Keeping one direction of a positive remainder for a quadratic-plus-quartic potential on the line

(a) A particle on the line has H = −d²/dx² + V with V = 2x⁴ + x²/2 (ħ²/2m = 1). E₀ is its lowest energy. Compare V with a solvable potential, then improve that bound by the Cauchy–Schwarz inequality.
(b) As in (a), with V = 2x⁴ + 4x².
(c) As in (a), with V = 2x⁴ + 9x².

Bounds are rounded outwards (lower ones down, upper ones up). Percentages come from the rounded numbers as printed.

(a) The ground state has no node, so work among even states. By symmetry all formulas are written for x > 0.

With the harmonic potential V₀ = 4x², H₀ has levels eₙ = 2(4n + 1). It has φ = e^(−x²) at energy e₀ = 2 and a gap Δ = 8 above it. The remainder P = V − V₀ + 49/32 is nonnegative,
  V − V₀ + 49/32 = 2x⁴ − 7x²/2 + 49/32 = 2(x² − 7/8)² ≥ 0
and dropping it gives E₀ ≥ 2 − 49/32 = 15/32.

Keep instead P ≥ |Pφ⟩⟨Pφ|/⟨P⟩ and H₀ ≥ e₀ + Δ(1 − |φ⟩⟨φ|). Their sum exceeds e₀ by at least the lower eigenvalue δ of a 2 × 2 matrix on the span of φ and Pφ, with trace Δ + ⟨P²⟩/⟨P⟩ and determinant Δ⟨P⟩. Averaging over the normalized φ², ⟨xⁿ⁺²⟩/⟨xⁿ⟩ = (n + 1)/4, so ⟨x²⟩ = 1/4, ⟨x⁴⟩ = 3/16, ⟨x⁶⟩ = 15/64 and ⟨x⁸⟩ = 105/256. Then
  ⟨P⟩ = ⟨2x⁴ − 7x²/2 + 49/32⟩ = 3/8 − 7/8 + 49/32 = 33/32
  ⟨P²⟩ = ⟨4x⁸ − 14x⁶ + 147x⁴/8 − 343x²/32 + 2401/1024⟩ = 105/64 − 105/32 + 441/128 − 343/128 + 2401/1024 = 1505/1024
  trace = 8 + (1505/1024)/(33/32) = 9953/1056 and determinant = 33/4
so E₀ ≥ 15/32 + δ = 15/32 + 9953/2112 − √((9953/2112)² − 33/4) > 1.445. From above, φ itself gives E₀ ≤ 15/32 + 33/32 = 3/2 = 1.5.

Take ψ = (1 + 3x²/4)φ with φ = e^(−3x²/2), so that ψ′/φ = −9x³/4 − 3x/2. Averaging over the normalized φ², ⟨xⁿ⁺²⟩/⟨xⁿ⟩ = (n + 1)/6, so ⟨x²⟩ = 1/6, ⟨x⁴⟩ = 1/12, ⟨x⁶⟩ = 5/72 and ⟨x⁸⟩ = 35/432. Then
  norm = ⟨9x⁴/16 + 3x²/2 + 1⟩ = 3/64 + 1/4 + 1 = 83/64
  kinetic = ⟨81x⁶/16 + 27x⁴/4 + 9x²/4⟩ = 45/128 + 9/16 + 3/8 = 165/128
  potential = ⟨9x⁸/8 + 105x⁶/32 + 11x⁴/4 + x²/2⟩ = 35/384 + 175/768 + 11/48 + 1/12 = 485/768
and E₀ ≤ (165/128 + 485/768)/(83/64) = 1475/996 < 1.481.

So 1.445 ≤ E₀ ≤ 1.481, a gap of 2.4% of the zero-point energy. Numerically (uncertified) E₀ ≈ 1.4755. On the same scale the lower bounds 0.468 and 1.445 miss it by 68% and 2.1%, and the upper bounds 1.500 and 1.481 by 1.7% and 0.37%. The projection recovers 97% of what dropping P lost.

(b) With the harmonic potential V₀ = 9x², H₀ has levels eₙ = 3(4n + 1). It has φ = e^(−3x²/2) at energy e₀ = 3 and a gap Δ = 12 above it. The remainder P = V − V₀ + 25/8 is nonnegative,
  V − V₀ + 25/8 = 2x⁴ − 5x² + 25/8 = 2(x² − 5/4)² ≥ 0
and dropping it gives E₀ ≥ 3 − 25/8 = −1/8.

Averaging over the normalized φ², ⟨xⁿ⁺²⟩/⟨xⁿ⟩ = (n + 1)/6, so ⟨x²⟩ = 1/6, ⟨x⁴⟩ = 1/12, ⟨x⁶⟩ = 5/72 and ⟨x⁸⟩ = 35/432. Then
  ⟨P⟩ = ⟨2x⁴ − 5x² + 25/8⟩ = 1/6 − 5/6 + 25/8 = 59/24
  ⟨P²⟩ = ⟨4x⁸ − 20x⁶ + 75x⁴/2 − 125x²/4 + 625/64⟩ = 35/108 − 25/18 + 25/8 − 125/24 + 625/64 = 11435/1728
  trace = 12 + (11435/1728)/(59/24) = 62411/4248 and determinant = 59/2
so E₀ ≥ −1/8 + δ = −1/8 + 62411/8496 − √((62411/8496)² − 59/2) > 2.2749. From above, φ itself gives E₀ ≤ −1/8 + 59/24 = 7/3 < 2.3334.

Take ψ = (1 + x²/2)φ with φ = e^(−7x²/4), so that ψ′/φ = −7x³/4 − 5x/2. Averaging over the normalized φ², ⟨xⁿ⁺²⟩/⟨xⁿ⟩ = (n + 1)/7, so ⟨x²⟩ = 1/7, ⟨x⁴⟩ = 3/49, ⟨x⁶⟩ = 15/343 and ⟨x⁸⟩ = 15/343. Then
  norm = ⟨x⁴/4 + x² + 1⟩ = 3/196 + 1/7 + 1 = 227/196
  kinetic = ⟨49x⁶/16 + 35x⁴/4 + 25x²/4⟩ = 15/112 + 15/28 + 25/28 = 25/16
  potential = ⟨x⁸/2 + 3x⁶ + 6x⁴ + 4x²⟩ = 15/686 + 45/343 + 18/49 + 4/7 = 107/98
and E₀ ≤ (25/16 + 107/98)/(227/196) = 2081/908 < 2.2919.

So 2.2749 ≤ E₀ ≤ 2.2919, a gap of 0.74% of the zero-point energy. Numerically (uncertified) E₀ ≈ 2.28380. On the same scale the lower bounds −0.1250 and 2.2749 miss it by 105% and 0.39%, and the upper bounds 2.3334 and 2.2919 by 2.2% and 0.35%. The projection recovers 99.6% of what dropping P lost.

(c) With the harmonic potential V₀ = 49x²/4, H₀ has levels eₙ = (7/2)(4n + 1). It has φ = e^(−7x²/4) at energy e₀ = 7/2 and a gap Δ = 14 above it. The remainder P = V − V₀ + 4/3 is nonnegative,
  V − V₀ + 4/3 = 2x⁴ − 13x²/4 + 4/3 = 2(x² − 13/16)² + 5/384 ≥ 0
and dropping it gives E₀ ≥ 7/2 − 4/3 = 13/6.

Averaging over the normalized φ², ⟨xⁿ⁺²⟩/⟨xⁿ⟩ = (n + 1)/7, so ⟨x²⟩ = 1/7, ⟨x⁴⟩ = 3/49, ⟨x⁶⟩ = 15/343 and ⟨x⁸⟩ = 15/343. Then
  ⟨P⟩ = ⟨2x⁴ − 13x²/4 + 4/3⟩ = 6/49 − 13/28 + 4/3 = 583/588
  ⟨P²⟩ = ⟨4x⁸ − 13x⁶ + 763x⁴/48 − 26x²/3 + 16/9⟩ = 60/343 − 195/343 + 109/112 − 26/21 + 16/9 = 55285/49392
  trace = 14 + (55285/49392)/(583/588) = 740893/48972 and determinant = 583/42
so E₀ ≥ 13/6 + δ = 13/6 + 740893/97944 − √((740893/97944)² − 583/42) > 3.14780. From above, φ itself gives E₀ ≤ 13/6 + 583/588 = 619/196 < 3.15817.

Take ψ = (1 + 2x²/5)φ with φ = e^(−2x²), so that ψ′/φ = −8x³/5 − 16x/5. Averaging over the normalized φ², ⟨xⁿ⁺²⟩/⟨xⁿ⟩ = (n + 1)/8, so ⟨x²⟩ = 1/8, ⟨x⁴⟩ = 3/64, ⟨x⁶⟩ = 15/512 and ⟨x⁸⟩ = 105/4096. Then
  norm = ⟨4x⁴/25 + 4x²/5 + 1⟩ = 3/400 + 1/10 + 1 = 443/400
  kinetic = ⟨64x⁶/25 + 256x⁴/25 + 256x²/25⟩ = 3/40 + 12/25 + 32/25 = 367/200
  potential = ⟨8x⁸/25 + 76x⁶/25 + 46x⁴/5 + 9x²⟩ = 21/2560 + 57/640 + 69/160 + 9/8 = 4233/2560
and E₀ ≤ (367/200 + 4233/2560)/(443/400) = 44653/14176 < 3.14991.

So 3.14780 ≤ E₀ ≤ 3.14991, a gap of 0.067% of the zero-point energy. Numerically (uncertified) E₀ ≈ 3.149605. On the same scale the lower bounds 2.16666 and 3.14780 miss it by 31% and 0.057%, and the upper bounds 3.15817 and 3.14991 by 0.27% and 0.0097%. The projection recovers 99.8% of what dropping P lost.